Ten impenetrable particles of unequal masses

Point particles of masses 3, 3, 4, 4, 4, 3, 4, 4, 4 and 3 keep that order in a hard box of length 1. H = −Σ(1/mᵢ)∂ᵢ², and ψ vanishes at every contact, so this is a billiard in a 10-simplex. Bound its ground energy E, in units of π².

Bounds are rounded outwards (lower ones down, upper ones up). Percentages come from the printed bounds.

Equal masses m are free fermions with E = 385/m, and adding mass lowers E, so 385/4 ≤ E ≤ 385/3.

Let s₀, …, s₁₀ be the gaps. Their product φ is positive, and its local energy Hφ/φ, whose minimum is a lower bound (Barta), is 2/(3s₀s₁) + 2/(3s₁s₂) + 1/(2s₂s₃) + 1/(2s₃s₄) + 1/(2s₄s₅) + 2/(3s₅s₆) + 1/(2s₆s₇) + 1/(2s₇s₈) + 1/(2s₈s₉) + 2/(3s₉s₁₀). Apply AM–GM with the weights (8, 6, 5, 5, 5, 6, 5, 6, 5, 8)/59. The resulting monomial is least at s = (8, 14, 11, 10, 10, 11, 11, 11, 11, 13, 8)/118, so π²E ≥ 8×59³/(8¹⁶·10²⁰·11⁵⁵·13¹³·14¹⁴·18¹²·20²⁵·24²²)^(1/59), or E ≥ 67.29.

Dropping the kinetic energy of every (k + 1)-th particle turns it into a wall that may stand anywhere. A block between walls costs e/length², and by Hölder the blocks together cost at least (Σ∛e)³. Unequal blocks are triangles and tetrahedra, certified by finite elements. Their e and all cube roots are rounded down.

k | frozen particles | blocks' masses and e | cost
1 | 1, 3, 5, 7, 9 | (3) 1/3; (4) 1/4; (3) 1/3; (4) 1/4; (3) 1/3 | (0.693 + 0.629 + 0.693 + 0.629 + 0.693)³ ≥ 37.15
1 | 2, 4, 6, 8, 10 | (3) 1/3; (4) 1/4; (4) 1/4; (4) 1/4; (4) 1/4 | (0.693 + 0.629 + 0.629 + 0.629 + 0.629)³ ≥ 33.04
2 | 1, 4, 7, 10 | (3, 4) 1.450; (4, 3) 1.450; (4, 4) 5/4 | (1.131 + 1.131 + 1.077)³ ≥ 37.22
2 | 2, 5, 8 | (3) 1/3; (4, 4) 5/4; (3, 4) 1.450; (4, 3) 1.450 | (0.693 + 1.077 + 1.131 + 1.131)³ ≥ 65.54
2 | 3, 6, 9 | (3, 3) 5/3; (4, 4) 5/4; (4, 4) 5/4; (3) 1/3 | (1.185 + 1.077 + 1.077 + 0.693)³ ≥ 65.54
3 | 1, 5, 9 | (3, 4, 4) 3.888; (3, 4, 4) 3.888; (3) 1/3 | (1.572 + 1.572 + 0.693)³ ≥ 56.49
3 | 2, 6, 10 | (3) 1/3; (4, 4, 4) 7/2; (4, 4, 4) 7/2 | (0.693 + 1.518 + 1.518)³ ≥ 51.85
3 | 3, 7 | (3, 3) 5/3; (4, 4, 3) 3.888; (4, 4, 3) 3.888 | (1.185 + 1.572 + 1.572)³ ≥ 81.12
3 | 4, 8 | (3, 3, 4) 4.237; (4, 3, 4) 3.835; (4, 3) 1.450 | (1.618 + 1.565 + 1.131)³ ≥ 80.28

Each particle moves in k of its k + 1 rows, so E ≥ 37.15 + 33.04 ≥ 70.19, E ≥ (37.22 + 65.54 + 65.54)/2 ≥ 84.15 and E ≥ (56.49 + 51.85 + 81.12 + 80.28)/3 ≥ 89.91. From above, try Πsᵃ, with a power a for each gap.

gap | adjacent Σ1/m | a | Σ(1/m)/(2a − 1) | mean s
s₀ | 1/3 | 5/4 | 2/9 | 3.5/43 = 0.081
s₁ | 1/3 + 1/3 = 2/3 | 3/2 | 1/3 | 4/43 = 0.093
s₂ | 1/3 + 1/4 = 7/12 | 3/2 | 7/24 | 4/43 = 0.093
s₃ | 1/4 + 1/4 = 1/2 | 3/2 | 1/4 | 4/43 = 0.093
s₄ | 1/4 + 1/4 = 1/2 | 3/2 | 1/4 | 4/43 = 0.093
s₅ | 1/4 + 1/3 = 7/12 | 3/2 | 7/24 | 4/43 = 0.093
s₆ | 1/3 + 1/4 = 7/12 | 3/2 | 7/24 | 4/43 = 0.093
s₇ | 1/4 + 1/4 = 1/2 | 3/2 | 1/4 | 4/43 = 0.093
s₈ | 1/4 + 1/4 = 1/2 | 3/2 | 1/4 | 4/43 = 0.093
s₉ | 1/4 + 1/3 = 7/12 | 3/2 | 7/24 | 4/43 = 0.093
s₁₀ | 1/3 | 5/4 | 2/9 | 3.5/43 = 0.081

With Σ(2a + 1) = 43 and the fourth column's sum, Dirichlet's integral gives π²E ≤ 42×41×(53/18)/4. A polynomial factor improves on it:

degree | terms | E ≤ | excess over 96.25 | time
0 | 1 | 128.5 | 34% | 10 ms
1 | 11 | 128.0 | 33% | 10 ms
2 | 66 | 118.6 | 23% | 20 ms
3 | 286 | 116.6 | 21% | 0.3 s

So 96.25 ≤ E ≤ 116.6, where the lower bound is the equal-mass one, which no later step beats. The last trial state has the mean gaps (0.079, 0.099, 0.096, 0.091, 0.091, 0.095, 0.095, 0.091, 0.091, 0.094, 0.078).